Ground-state bootstrap of a Kerr oscillator with one- and three-photon driving

A bosonic mode a has, with no cut-off on the number of quanta,
  H = a†²a² − a†a + 0.5(a† + a) − (a†³ + a³).
Bound its lowest eigenvalue E₀ on both sides.

Bounds, including derived ones, are rounded outwards (lower ones down, upper ones up). Widths and growth factors come from the printed numbers, and keep two significant digits.

Means are taken in a ground state, averaged over complex conjugation, so they are real. The equation of motion is
  [a, H] = 2a†a² − 3a†² − a + 0.5
For y(m, n) = ⟨a†ᵐaⁿ⟩, stationarity is the recursion
  2(m − n) y(m + 1, n + 1) + 3n y(m + 2, n − 1) − 3m y(m − 1, n + 2) + (m − n)(m + n − 2) y(m, n) + 3n(n − 1) y(m + 1, n − 2) − 0.5n y(m, n − 1) + 0.5m y(m − 1, n) − 3m(m − 1) y(m − 2, n + 1) + n(n − 2)(n − 1) y(m, n − 3) − m(m − 2)(m − 1) y(m − 3, n) = 0
Some of its first cases, as ⟨[O, H]⟩ = 0, are
  O = a: 2⟨a†a²⟩ − 3⟨a²⟩ − ⟨a⟩ + 0.5 = 0
  O = a²: 4⟨a†a³⟩ − 6⟨a†a²⟩ − 5⟨a⟩ = 0
  O = a†a²: 2⟨a†²a³⟩ + 3⟨a⁴⟩ − 6⟨a†a³⟩ + ⟨a†a²⟩ − 6.5⟨a²⟩ + ⟨a†a⟩ = 0
  O = a³: 6⟨a†a⁴⟩ − 9⟨a†²a²⟩ + 3⟨a³⟩ + 1.5⟨a²⟩ − 18⟨a†a⟩ − 6 = 0
No operator lowers the ground energy, so ⟨O†[H, O]⟩ ≥ 0:
  O = a: −2⟨a†²a²⟩ + 3⟨a³⟩ + ⟨a†a⟩ − 0.5⟨a⟩ ≥ 0
  O = a†: 2⟨a†²a²⟩ − 3⟨a³⟩ + 3⟨a†a⟩ + 0.5⟨a⟩ − 1 ≥ 0
  O = a†a: 9⟨a³⟩ − 0.5⟨a⟩ ≥ 0
  O = a²: −4⟨a†³a³⟩ + 6⟨a†a⁴⟩ + 6⟨a³⟩ − ⟨a†a²⟩ ≥ 0
  O = a†²: 4⟨a†³a³⟩ − 6⟨a†a⁴⟩ + 24⟨a†²a²⟩ − 18⟨a³⟩ + ⟨a†a²⟩ + 24⟨a†a⟩ + 2⟨a⟩ ≥ 0

For a short certificate, H equals −8.4 + v†Gv, where the positive pivots of G's Gaussian elimination show that it is a sum of squares:
  v = (a², a†a, a, a†, 1), G = [0.686, 0, 0.1776, −1, 0.2326; 0, 0.314, −0.1195, −0.0581, −1.444; 0.1776, −0.1195, 0.099, −0.2326, 0.621; −1, −0.0581, −0.2326, 1.475, −0.0629; 0.2326, −1.444, 0.621, −0.0629, 6.925], pivots ≈ 0.69, 0.31, 0.0075, 0.0042, 0.19
So E₀ ≥ −8.4.

By themselves, squares O†O with O above degree 2 add nothing, since their leading terms can't cancel. They count in the rows that impose both ⟨O†O⟩ ≥ 0 and ⟨O†[H, O]⟩ ≥ 0. The table has the least and greatest ⟨H⟩ that the constraints allow, for all O up to a degree, from exactly checked semidefinite duals. The width between them is relative to 0.597, the best upper bound's gain over the best coherent state, whose energy is about −5.319.

constraints | free moments | lower | upper | width | seconds
squares only | 8 | −7.809 | none | — | 0.01
both, degree 2 | 8 | −7.809 | −1.003 | 11 | 0.02
both, degree 3 | 11 | −6.459 | −2.022 | 7.4 | 0.04
both, degree 4 | 14 | −5.9172 | −4.318 | 2.7 | 0.07
both, degree 5 | 17 | −5.91587502 | −5.9138 | 0.0035 | 0.2
both, degree 6 | 20 | −5.915874636 | −5.915874634 | 3.4×10⁻⁹ | 0.4

A trial state with 70 oscillator states gives E₀ ≤ −5.915874635. With constraints left out at degree 5, each bound's distance from the opposite end of the best interval, [−5.915874636, −5.915874635], grows by the factor in brackets:

restriction | lower | upper
O above degree 2 only annihilates | −6.982 (×2.8×10⁶) | −2.344 (×1700)
O above degree 2 has at most one creation operator | −5.9217 (×15000) | −4.002 (×920)
⟨O†[H, O]⟩ ≥ 0 only to degree 4, stationarity kept | −5.9158846 (×26) | −5.714 (×97)
⟨O†O⟩ only to degree 4 | −5.915887 (×32) | −5.685 (×110)

With ⟨H⟩ at most the trial state's energy, the constraints bound other means, beside uncertified values.

mean of | certified at degree 5 | an optimum with squares only
a†a | [3.07125, 3.07127] | 3.98
a†²a² | [10.52008, 10.52011] | 12.53
a† + a | [−1.88486, −1.88485] | −1.21
a†² + a² | [−2.85948, −2.85946] | −1.74

The best coherent state, rounded to a = −0.9 + 1.6i, gives E₀ ≤ −5.279. The ratio ⟨a†²a²⟩/⟨a†a⟩² is in [1.1152, 1.1153], so the quanta are bunched. The variance of a + a† is in [0.7303, 0.7305], below the vacuum's 1.